Is Seidl's plan optimal for two electrons with a softened Coulomb repulsion?

On a continuous line, the unit cells from x = 0 to 11 have constant densities ρ = A 0.1, B 0.2, C 0.3, D 0.2, E 0.2, F 0.1, G 0.1, H 0.1, J 0.2, K 0.3, L 0.2. Pairs at distance d repel with w = 1/√(d² + 20.25). V is the least mean repulsion of any plan, a joint distribution of the 2 positions with density ρ.

Bounds on V are rounded outwards (lower ones down, upper ones up), and percentages come from the printed numbers. Numbers after “at least” are rounded down, and those after “within” up, as is the constant κ.

With ∫xρ = 11.3 and ∫x²ρ ≈ 85.47, the mean d² of a pair is at most 2(85.47 − 127.69/2) ≈ 43.3, which would need a fixed centre of mass. As w is falling and convex in d², V ≥ 0.125.

The running totals of ρ are 0.1, 0.3, 0.6, 0.8, 1, 1.1, 1.2, 1.3, 1.5, 1.8, 2. Seidl's plan puts particles where they reach t and t + 1, for t uniform in (0, 1), moving linearly through
t | positions | repulsion, at the unrounded positions
0 | 0, 5 | 0.149
0.1 | 1, 6 | 0.149
0.2 | 1.5, 7 | 0.141
0.3 | 2, 8 | 0.133
0.5 | 2.67, 9 | 0.129
0.6 | 3, 9.33 | 0.129
0.8 | 4, 10 | 0.133
1 | 5, 11 | 0.133
Integrating over t gives V ≤ 0.13496743. The plan would be optimal if w were convex in d, but w is concave below d ≈ 3.18. The tangent at d = 5.73 stays under w down to 0, and using it on that stretch makes w convex and gives V ≥ 0.13487966. The two differ because neighbours come within 5.00.

A plan on cell centres becomes a continuous one, with the same distances, when all particles slide together across their cells. This one gives V ≤ 0.13509:
probability | cells | d | repulsion, rounded
0.1 | AF | 5 | 0.148659
0.1 | BG | 5 | 0.148659
0.1 | BH | 6 | 0.133333
0.2 | CJ | 6 | 0.133333
0.1 | CK | 7 | 0.120168
0.2 | DK | 6 | 0.133333
0.2 | EL | 6 | 0.133333

For a lower bound, take any plan and round each coordinate up or down at random, independently and without bias, to a mesh of spacing h. That adds a variance of h²/6 on average, so if w″ ≤ κ the repulsion rises by at most κh²/6 for each pair. Here w″ peaks at d² = 30.375, and κ = 0.00223 suffices. Whatever the plan, each cell's weight goes equally to its ends, giving node occupations m. So for any potential u on the nodes, the rounded plan costs at least the mesh bound, Σmu + min(repulsion − Σu), minimized over all their configurations. For h = 1, with an optimal u rounded:
x = 0, 1, 2, 3, 4, 5, 6, 7, 8, 9, 10, 11: m = 0.05, 0.15, 0.25, 0.25, 0.2, 0.15, 0.1, 0.1, 0.15, 0.25, 0.25, 0.1; u = 0.01533, 0.03276, 0.04808, 0.06125, 0.07441, 0.08758, 0.07015, 0.05482, 0.03949, 0.02633, 0.01316, 0
Rounded down, Σmu is 0.089325 and the minimum is 0.045748, with particles at 0 and 5.

Finer meshes, with upper bounds from sliding plans across cells of side h (the best of which stands for V in gap/V), give
h | nodes | mesh bound | κh²/6, rounded up | V ≥ | V ≤ | gap/V | time
1 | 12 | 0.13507 | 0.00038 | 0.13469 | 0.13509 | 0.30% | 0.02 s
1/2 | 23 | 0.135002 | 0.000093 | 0.134909 | 0.135003 | 0.070% | 0.01 s
1/4 | 45 | 0.1349754 | 0.0000233 | 0.1349521 | 0.1349755 | 0.017% | 0.01 s
1/8 | 89 | 0.1349695 | 0.0000059 | 0.1349636 | 0.1349696 | 0.0044% | 0.02 s
1/16 | 177 | 0.13496793 | 0.00000146 | 0.13496647 | 0.13496795 | 0.0011% | 0.04 s
1/32 | 353 | 0.13496754 | 0.00000037 | 0.13496717 | 0.13496757 | 0.00030% | 0.1 s

The best of these bounds are 0.13496717 ≤ V ≤ 0.13496743, so Seidl's plan is within 0.00020%, but not proved optimal. Changing the range in w = 1/√(d² + s), and taking the better of the mesh h = 1/16 and the bounds from Seidl's plan:
s | V ≥ | V ≤ | Seidl's plan | which is
2.25 | 0.1650 | 0.1651 | 0.1651 | optimal, as the tangent at d = 1.91 leaves w unchanged at all its distances
6.25 | 0.1566 | 0.1567 | 0.1567 | optimal, as the tangent at d = 3.19 leaves w unchanged at all its distances
49 | 0.108532 | 0.108534 | 0.109258 | too high by at least 0.66%
182.25 | 0.06712 | 0.06713 | 0.06786 | too high by at least 1.0%